Anticommuting sets for an Ising model with transverse fields on some sites on a square with a triangular roof

Each site has a spin ½ with Pauli matrices X, Y, Z, and a string is a product of these. Enclose the lowest eigenvalue E₀ of
  (a) H = Z₁Z₂ + Z₁Z₄ + 3Z₁Z₅ + Z₂Z₃ + 3Z₂Z₅ + 3Z₃Z₄ − 4X₃ − 4X₄
  (b) H = 2Z₁Z₂ + Z₁Z₄ + 2Z₁Z₅ + Z₂Z₃ + Z₂Z₅ + 2Z₃Z₄ − 3X₃ − 4X₄
  (c) H = −Z₁Z₂ − Z₁Z₄ − Z₁Z₅ − Z₂Z₃ − Z₂Z₅ − Z₃Z₄ − 2X₃ − 4X₄ − X₅

Bounds are rounded outwards (lower ones down, upper ones up). Percentages come from the rounded numbers as printed.

(a) Giving each term its own lowest eigenvalue, E₀ ≥ −20. These terms anticommute:
  Z₁Z₄ with X₄
  Z₂Z₃ with X₃
  Z₃Z₄ with X₃, X₄
A sum Σ aP of mutually anticommuting strings squares to Σ a², so it is at least −√(Σ a²). Splitting the terms into such groups,
  −4X₃ + Z₂Z₃ ≥ −√(16 + 1) = −√17
  −4X₄ + 3Z₃Z₄ ≥ −√(16 + 9) = −5
  Z₁Z₂ + Z₁Z₄ + 3Z₁Z₅ + 3Z₂Z₅ ≥ −8 (term by term)
and E₀ ≥ −13 − √17 ≥ −17.1232.

Putting a = ⟨P⟩ gives Σ⟨P⟩² ≤ 1 on any such set. These inequalities can be added with weights, even where the sets overlap. The weighted sets
  1 × {Z₁Z₂}
  2 × {Z₂Z₃, X₃}
  2 × {Z₁Z₄, X₄}
  3 × {Z₃Z₄, X₃}
  3 × {Z₃Z₄, X₄}
  3 × {Z₁Z₅}
  3 × {Z₂Z₅}
add up to ⟨Z₁Z₂⟩² + 2⟨Z₁Z₄⟩² + 3⟨Z₁Z₅⟩² + 2⟨Z₂Z₃⟩² + 3⟨Z₂Z₅⟩² + 6⟨Z₃Z₄⟩² + 5⟨X₃⟩² + 5⟨X₄⟩² ≤ 17. By Cauchy–Schwarz, with each squared coupling divided by its coefficient in that sum,
  ⟨H⟩² ≤ 17·(1 + 1/2 + 9/3 + 1/2 + 9/3 + 9/6 + 16/5 + 16/5) = 2703/10,
so E₀ ≥ −16.4409.

For an upper bound, take these blocks side by side (unnormalized, with Z = 1 on ↑):
  |↑↑↓⟩ on sites 1, 2 and 5, with ⟨Z₁⟩ = ⟨Z₂⟩ = ⟨Z₁Z₂⟩ = 1, ⟨Z₁Z₅⟩ = ⟨Z₂Z₅⟩ = −1
  3|↑↑⟩ + 5|↑↓⟩ + 5|↓↑⟩ + 4|↓↓⟩ on sites 3 and 4, with ⟨X₃⟩ = ⟨X₄⟩ = 14/15, ⟨Z₃⟩ = ⟨Z₄⟩ = −7/75, ⟨Z₃Z₄⟩ = −1/3
A term's mean is the product of its parts' means in the blocks. This gives ⟨H⟩ = 1 − 7/75 + 3·(−1) − 7/75 + 3·(−1) + 3·(−1/3) − 4·(14/15) − 4·(14/15) = −1024/75 ≤ −13.6533.

Hence −16.4409 ≤ E₀ ≤ −13.6533, a gap of 20% of the trial energy's depth below the spectrum's mean (at 0). Numerically (uncertified) E₀ ≈ −13.6569, so the lower bound has over 99% of the slack.

(b) Term by term, E₀ ≥ −16. Grouping the terms,
  −3X₃ + Z₂Z₃ ≥ −√(9 + 1) = −√10
  −4X₄ + 2Z₃Z₄ ≥ −√(16 + 4) = −2√5
  2Z₁Z₂ + Z₁Z₄ + 2Z₁Z₅ + Z₂Z₅ ≥ −6 (term by term)
and E₀ ≥ −6 − 2√5 − √10 ≥ −13.6345.

The weighted sets
  4 × {Z₁Z₂}
  4 × {Z₂Z₃, X₃}
  4 × {Z₁Z₄, X₄}
  3 × {Z₃Z₄, X₃}
  5 × {Z₃Z₄, X₄}
  4 × {Z₁Z₅}
  2 × {Z₂Z₅}
add up to 4⟨Z₁Z₂⟩² + 4⟨Z₁Z₄⟩² + 4⟨Z₁Z₅⟩² + 4⟨Z₂Z₃⟩² + 2⟨Z₂Z₅⟩² + 8⟨Z₃Z₄⟩² + 7⟨X₃⟩² + 9⟨X₄⟩² ≤ 26. By Cauchy–Schwarz,
  ⟨H⟩² ≤ 26·(4/4 + 1/4 + 4/4 + 1/4 + 1/2 + 4/8 + 9/7 + 16/9) = 10751/63,
so E₀ ≥ −13.0634.

For an upper bound, take these blocks side by side:
  |↑↓↓⟩ on sites 1, 2 and 5, with ⟨Z₁⟩ = ⟨Z₂Z₅⟩ = 1, ⟨Z₂⟩ = ⟨Z₁Z₂⟩ = ⟨Z₁Z₅⟩ = −1
  |↑↑⟩ + 2|↑↓⟩ + |↓↑⟩ + |↓↓⟩ on sites 3 and 4, with ⟨X₃⟩ = ⟨X₄⟩ = 6/7, ⟨Z₃⟩ = 3/7, ⟨Z₄⟩ = ⟨Z₃Z₄⟩ = −3/7
This gives ⟨H⟩ = 2·(−1) − 3/7 + 2·(−1) + (−1)·(3/7) + 1 + 2·(−3/7) − 3·(6/7) − 4·(6/7) = −75/7 ≤ −10.7142.

Hence −13.0634 ≤ E₀ ≤ −10.7142, a gap of 22% of the trial energy's depth below the spectrum's mean (at 0). Numerically E₀ ≈ −10.7402, so the lower bound has 99% of the slack.

(c) Term by term, E₀ ≥ −13. These terms anticommute:
  Z₁Z₄ with X₄
  Z₁Z₅ with X₅
  Z₂Z₃ with X₃
  Z₂Z₅ with X₅
  Z₃Z₄ with X₃, X₄
Grouping the terms,
  −2X₃ − Z₂Z₃ ≥ −√(4 + 1) = −√5
  −4X₄ − Z₁Z₄ ≥ −√(16 + 1) = −√17
  −X₅ − Z₁Z₅ ≥ −√(1 + 1) = −√2
  −Z₁Z₂ − Z₃Z₄ − Z₂Z₅ ≥ −3 (term by term)
and E₀ ≥ −3 − √2 − √5 − √17 ≥ −10.7734.

The weighted sets
  1 × {Z₁Z₂}
  2 × {Z₂Z₃, X₃}
  2 × {Z₁Z₄, X₄}
  2 × {Z₃Z₄, X₄}
  1 × {Z₁Z₅, X₅}
  1 × {Z₂Z₅, X₅}
add up to ⟨Z₁Z₂⟩² + 2⟨Z₁Z₄⟩² + ⟨Z₁Z₅⟩² + 2⟨Z₂Z₃⟩² + ⟨Z₂Z₅⟩² + 2⟨Z₃Z₄⟩² + 2⟨X₃⟩² + 4⟨X₄⟩² + 2⟨X₅⟩² ≤ 9. By Cauchy–Schwarz,
  ⟨H⟩² ≤ 9·(1 + 1/2 + 1 + 1/2 + 1 + 1/2 + 4/2 + 16/4 + 1/2) = 99,
so E₀ ≥ −3√11 ≥ −9.9499.

For an upper bound, take these blocks side by side:
  6|↑↑↑⟩ + 4|↑↑↓⟩ + 3|↑↓↑⟩ + 3|↑↓↓⟩ on sites 1, 3 and 4, with ⟨Z₁⟩ = 1, ⟨X₃⟩ = 6/7, ⟨Z₃⟩ = 17/35, ⟨X₄⟩ = 33/35, ⟨Z₁Z₄⟩ = ⟨Z₃Z₄⟩ = 2/7
  4|↑↑⟩ + |↑↓⟩ on sites 2 and 5, with ⟨Z₂⟩ = 1, ⟨X₅⟩ = 8/17, ⟨Z₅⟩ = ⟨Z₂Z₅⟩ = 15/17
This gives ⟨H⟩ = −1 − 2/7 − 15/17 − 17/35 − 15/17 − 2/7 − 2·(6/7) − 4·(33/35) − 8/17 = −5818/595 ≤ −9.7781.

Hence −9.9499 ≤ E₀ ≤ −9.7781, a gap of 1.8% of the trial energy's depth below the spectrum's mean (at 0). Numerically E₀ ≈ −9.7944, so the lower bound has 91% of the slack.